Free energy of the spin-½ transverse-field Ising antiferromagnet on the square lattice with two types of bond at T = 2

The infinite square lattice has sites A and B in each cell (x,y). With a bare letter meaning cell 0, the bonds of type 1 are the translates of A–B, A–B(−1,0) and A–B(0,−1); those of type 2 are the translates of A–B(−1,−1). Each site has Pauli matrices X, Y, Z, and H is the sum of XᵢXⱼ over bonds of type 1, (1/4) XᵢXⱼ over bonds of type 2 and −Zᵢ over sites. Bound f = −T ln tr e^(−H/T) per site.

Bounds are rounded outwards (lower ones down, upper ones up). Gaps and their scale Δ come from the printed numbers, and Δ is rounded up.

Cover the lattice with copies of a tile of N sites. The product of their Gibbs states gives Nf ≤ −T ln tr e^(−H_tile/T) + ⟨cut bonds⟩ (Gibbs–Bogoliubov). For a lower bound, put bonds related by H's symmetries in one class, and divide each coupling in the tile by the share of its class that the tiles keep. H is then the mean of that tiling's symmetric images, and as f is concave in H, Nf is at least the scaled tile's free energy.

The tile 1 = B, 2 = A(0,1) has these levels.
even number of ↓: on ↑↑, ↓↓, [−2, 1; 1, 2] gives −√5, √5
odd number of ↓: on ↑↓, ↓↑, [0, 1; 1, 0] gives −1, 1
The trace is e^(1.1180) + e^(1/2) + e^(−1/2) + e^(−1.118) ≈ 5.641, and the cut bonds average zero, so f ≤ −1.7300. It lacks a class of bond, and so gives no lower bound.

The tile 1 = B(−1,0), 2 = A, 3 = B, 4 = A(0,1), repeated by (2,0) and (1,1), has these levels.
even number of ↓: the characteristic polynomial has the factor 4096E⁶ − 113408E⁴ + 414512E² − 13689, and the levels are −4.833, −2.072, −3/4, −0.183, 0.183, 3/4, 2.072, 4.833
odd number of ↓: −4.233, −2.540, −1.737, −0.930, 0.930, 1.737, 2.540, 4.233
With them unrounded, the trace is e^(2.42) + e^(2.12) + e^(1.27) + e^(1.04) + e^(0.87) + … ≈ 35.908, so f ≤ −1.7904. Scaling 1–2, 2–3, 1–4, 3–4 by 2 makes the trace e^(3.62) + e^(3.55) + e^(1.59) + e^(1.59) + e^(0.98) + … ≈ 92.02, so f ≥ −2.2611.

These are the bounds from the tiles found to keep the most squared coupling, with times that leave out that search.
N | bonds kept | f ≥ | f ≤ | time
2 | 1 of 4 | – | −1.7300 | <0.01 s
4 | 4 of 8 | −2.2611 | −1.7904 | <0.01 s
6 | 7 of 12 | −2.1618 | −1.8455 | 0.01 s
8 | 10 of 16 | −2.1471 | −1.8472 | 0.03 s
10 | 13 of 20 | −2.1158 | −1.8691 | 0.5 s

Now order the sites by y, then x, then letter. Give each a shield, a few earlier sites, and let h be its bonds to earlier sites plus its field. By strong subadditivity, f is at least the mean over sites of ⟨h⟩ − T[S(site and shield) − S(shield)]. Each term alone is at least −T ln λmax(R), where R is e^(−h/T) traced over the site.
A has the earlier neighbours B(−1,0), B(0,−1), B(−1,−1), and R has eigenvalues 2.272 (×4), 3.105 (×2), 3.717 (×2). Its shield then grows by B(1,−1).
B has the earlier neighbour A, and R = 2.521. Its shield then grows by B(1,−1), B(−1,0), B(0,−1).
So −ln(3.717 × 2.521) gives f ≥ −2.24. The Markov entropy decomposition instead minimizes that mean over density matrices that agree wherever their images under H's symmetries overlap, with shields grown to k sites. Its gap to the best tiling's f ≤ −1.8691 is given relative to Δ = 0.625, the most that the best lower bound lets f lie below −T ln 2.
k | unknown averages | f ≥ | gap/Δ | time
1 | 48 | −2.1847 | 50% | 0.1 s
2 | 58 | −2.0834 | 34% | 0.09 s
3 | 103 | −2.0500 | 29% | 0.1 s
4 | 409 | −2.0111 | 23% | 0.6 s

These are some uncertified averages in the density matrices that attain those bounds, with a dash where none of them holds the sites.
average | k = 1 | k = 2 | k = 4
⟨XX⟩ on A, B | −0.434 | −0.563 | −0.547
⟨XX⟩ on A, B(−1,0) | −0.732 | −0.594 | −0.557
⟨XX⟩ on A, B(−1,−1) | −0.728 | −0.619 | −0.394
⟨Z⟩ on A | 0.293 | 0.322 | 0.343
⟨XX⟩ on B(−1,0), B(0,−1) | 0.913 | 0.557 | 0.418
⟨XX⟩ on B(−1,0), B(−1,−1) | 0.914 | 0.761 | 0.414
⟨XX⟩ on A, B(1,−1) | – | −0.900 | −0.540

With translations as the only lattice symmetry, k = 3 gives −2.0674. For comparison, the high-temperature series −T ln 2 − (81/64)T⁻¹ + (2881/6144)T⁻³ is no bound. It is set beside the bounds on f here.
T | k = 3 ≥ | tiles ≤ | series
8 | −5.711 | −5.676 | −5.702
4 | −3.110 | −3.030 | −3.082
2 | −2.050 | −1.869 | −1.960
1 | −1.800 | −1.492 | −1.490
1/2 | −1.782 | −1.419 | 0.873